Moment hierarchy for the transverse-field Ising ferromagnet on the pendant-spin trellis lattice, J = (−1, −1, −1, −1), h = 2.5

Spins 1/2 with Pauli matrices X, Y, Z sit on the infinite trellis lattice with one extra site hanging from every site. Its 2D cell has four sites (A1, A2, B1, B2), and A1(1,0) is A1 shifted by (1,0) cells. Each cell's seven bonds form four symmetry classes:
class 1, J₁ = −1: A1–A1(1,0), A2–A2(1,0) (making chains)
class 2, J₂ = −1: A1–A2, A1–A2(1,0) (making chains)
class 3, J₃ = −1: A1–A2(0,1) (making dimers)
class 4, J₄ = −1: A1–B2, A2–B1 (to the pendant sites, making dimers)
H = Σ J ZᵢZⱼ − h Σ Xᵢ counts each bond once, with h = 2.5. Bound the ground-state energy per site, e.

Bounds and proved ranges are rounded outwards (lower ends down, upper ends up). Gaps and percentages come from the printed numbers.

Let z₁, z₂, z₃, z₄ be the means of ⟨ZZ⟩ over each class and x(A), x(B) those of ⟨X⟩ over each letter's sites. Then e = −0.5 z₁ − 0.5 z₂ − 0.25 z₃ − 0.5 z₄ − 1.25 x(A) − 1.25 x(B). Squares give a first bound. Products are symmetrized, so that anticommuting strings cancel, and a string outside H is bounded by ±1.
Call A1 site 0 and A1(1,0), A1(−1,0), A2, A2(1,0), A2(0,1), B2 sites 1 to 6, with T₁ = Z₀Z₁+Z₀Z₂, T₂ = Z₀Z₃+Z₀Z₄, T₃ = Z₀Z₅, T₄ = Z₀Z₆ and T₅ = X₀. For V = −1.47 + 0.22 T₁ + 0.24 T₂ + 0.2 T₃ + T₅,
  0 ≤ V² = 2.1609 − 0.6468 T₁ − 0.7056 T₂ − 0.588 T₃ − 2.94 T₅ + 0.0484 T₁² + 0.1056 T₁T₂ + 0.088 T₁T₃ + 0.44 T₁T₅ + 0.0576 T₂² + 0.096 T₂T₃ + 0.48 T₂T₅ + 0.04 T₃² + 0.4 T₃T₅ + T₅².
On average T₁ = 2z₁, T₂ = 2z₂, T₃ = z₃, T₅ = x(A), T₁² ≤ 4, T₁T₂ ≤ 2 + 2z₂, T₁T₃ ≤ 2, T₁T₅ = 0, T₂² = 2 + 2z₁, T₂T₃ ≤ 2, T₂T₅ = 0, T₃² = 1, T₃T₅ = 0 and T₅² = 1, so −1.1784 z₁ − 1.2 z₂ − 0.588 z₃ − 2.94 x(A) ≥ −4.0889.
Call B1 site 0 and A2 site 1, with T₁ = Z₀Z₁ and T₂ = X₀. For V = −1.08 + 0.4 T₁ + T₂,
  0 ≤ V² = 1.1664 − 0.864 T₁ − 2.16 T₂ + 0.16 T₁² + 0.8 T₁T₂ + T₂².
On average T₁ = z₄, T₂ = x(B), T₁² = 1, T₁T₂ = 0 and T₂² = 1, so −0.864 z₄ − 2.16 x(B) ≥ −2.3264.
Multiplying by 5/12 and 0.5787 and adding gives e ≥ −3.05 + R, with the remainder R = −0.009 z₁ − 0.005 z₃ − 0.000004 z₄ − 0.025 x(A) − 0.000008 x(B) (rounded away from zero). Since z₁ ≤ 1, z₃ ≤ 1, z₄ ≤ 1, x(A) ≤ 1 and x(B) ≤ 1, R ≥ −0.03902. So e ≥ −3.0891.

Any state bounds e from above. These repeat a unit along the given cell vectors, perhaps with commuting or disjoint gates on top, so that interval arithmetic can evaluate them on the infinite lattice.
optimized unit | repeated by | e ≤
four unentangled spins | (1,0) (0,1) | −2.8870
four spins with 7 commuting gates exp(−iθSᶻSᶻ), one a bond, in local axes | (1,0) (0,1) | −2.8975
one 16-site cluster | (3,1) (1,−1) | −2.8964
one 16-site cluster joined by two 4-site gates | (3,1) (1,−1) | −2.8978

The matrix ⟨P†Q⟩ over any list of operators is positive semidefinite in every state. A ground state averaged over symmetries keeps its energy, so entries can be equated under translations and 4 point operations, and many vanish or coincide by spin symmetries and time reversal. Optimizing over the remaining entries, or moments, is a semidefinite program, whose dual certificate is verified in interval arithmetic. Lists are centred on A1 and B1, with 1 included, and reach is the sum of an operator's sites' distances from the centre, in bonds. For example, with A1, A1(1,0), A2, A2(0,1) as sites 0 to 3, the matrix's real part includes
P \ Q | Z₀ | Z₁ | Z₂ | Z₃ | iY₀
Z₀ | 1 | z₁ | z₂ | z₃ | x(A)
Z₁ | z₁ | 1 | ⟨Z₁Z₂⟩ | ⟨Z₁Z₃⟩ | 0
Z₂ | z₂ | ⟨Z₁Z₂⟩ | 1 | ⟨Z₂Z₃⟩ | 0
Z₃ | z₃ | ⟨Z₁Z₃⟩ | ⟨Z₂Z₃⟩ | 1 | 0
iY₀ | x(A) | 0 | 0 | 0 | 1

rung | operators added (how many at each centre) | moments | e ≥ | relative gap to −2.8978 | seconds
1 | X, Y, Z to reach 1 (21+6); H's own bond strings to reach 1 (6+1) | 50 | −2.9574 | 2.1% | <0.1
2 | X, Y, Z to reach 3 (141+66); H's own bond strings to reach 3 (28+6) | 568 | −2.9268 | 1.0% | 0.2
3 | other Pauli strings on bonds to reach 2 (72+8) | 1363 | −2.9055 | 0.27% | 1
4 | X, Y, Z to reach 4 (246+141); H's own bond strings to reach 4 (34+9); other Pauli strings on bonds to reach 4 (272+72) | 4249 | −2.9018 | 0.14% | 19

Starting from rung 3's −2.9055, each group of operators is either dropped or extended by one shell, and the extensions' gains were used to choose rung 4:
operators | e ≥ if dropped | next reach (how many) | moments | e ≥ if extended
X, Y, Z | −2.9228 | 4 (246+141) | 2132 | −2.9044
H's own bond strings | −2.9056 | 4 (34+9) | 1431 | −2.9054
other Pauli strings on bonds | −2.9268 | 3 (224+48) | 2869 | −2.9025
Dropping other Pauli strings on bonds costs most, 0.0213 or 277% of that rung's gap. Of the extensions that were run, that of other Pauli strings on bonds gains most, 0.003 or 39% of that rung's gap.

Rung 4 raises the −3.0891 worked out above to −2.9018, with a separate certificate that isn't printed. So −2.9018 ≤ e ≤ −2.8978, which is 0.0108 to 0.0148 below the unentangled state's −2.8870. Quantum Monte Carlo on 800 sites at temperature 1/10 gives an uncertified −2.8985 ± 0.0006. Minimizing and maximizing a mean under rung 3 and e ≤ −2.8978 bounds it too.
symmetry-averaged mean | rung 4, uncertified | best trial state | proved range
z₁ | 0.751 | 0.760 | 0.659 to 0.822
z₂ | 0.752 | 0.760 | 0.660 to 0.823
z₃ | 0.749 | 0.759 | not run
z₄ | 0.314 | 0.313 | not run
x(A) | 0.501 | 0.490 | not run
x(B) | 0.944 | 0.944 | 0.903 to 0.974
ZZ on A1–A2(1,1) (2 steps) | 0.740 | not run | 0.632 to 0.819
ZZ on A1–B1 (2 steps) | 0.281 | not run | 0.182 to 0.375
ZZ on A1–B1(1,1) (3 steps) | 0.277 | not run | 0.176 to 0.372
ZZ on A1–B1(−1,0) (3 steps) | 0.277 | not run | not run
ZZ on A1–B1(2,1) (4 steps) | 0.276 | not run | not run

At other values of h, rung 3 and a state with commuting gates, its repeating unit and angles chosen afresh for each row, give these bounds, beside some of the rung's uncertified means:
h | e ≥ | e ≤ | relative gap | x(A) | x(B) | ZZ on A1–A2(1,1)
1 | −2.0021 | −2.0016 | 0.025% | 0.18 | 0.71 | 0.97
1.5 | −2.2567 | −2.2550 | 0.075% | 0.28 | 0.84 | 0.92
2 | −2.5611 | −2.5570 | 0.16% | 0.39 | 0.91 | 0.84
3 | −3.2857 | −3.2723 | 0.41% | 0.62 | 0.97 | 0.60
3.5 | −3.7000 | −3.6804 | 0.53% | 0.74 | 0.98 | 0.42
4.5 | −4.6183 | −4.6030 | 0.33% | 0.93 | 0.99 | 0.10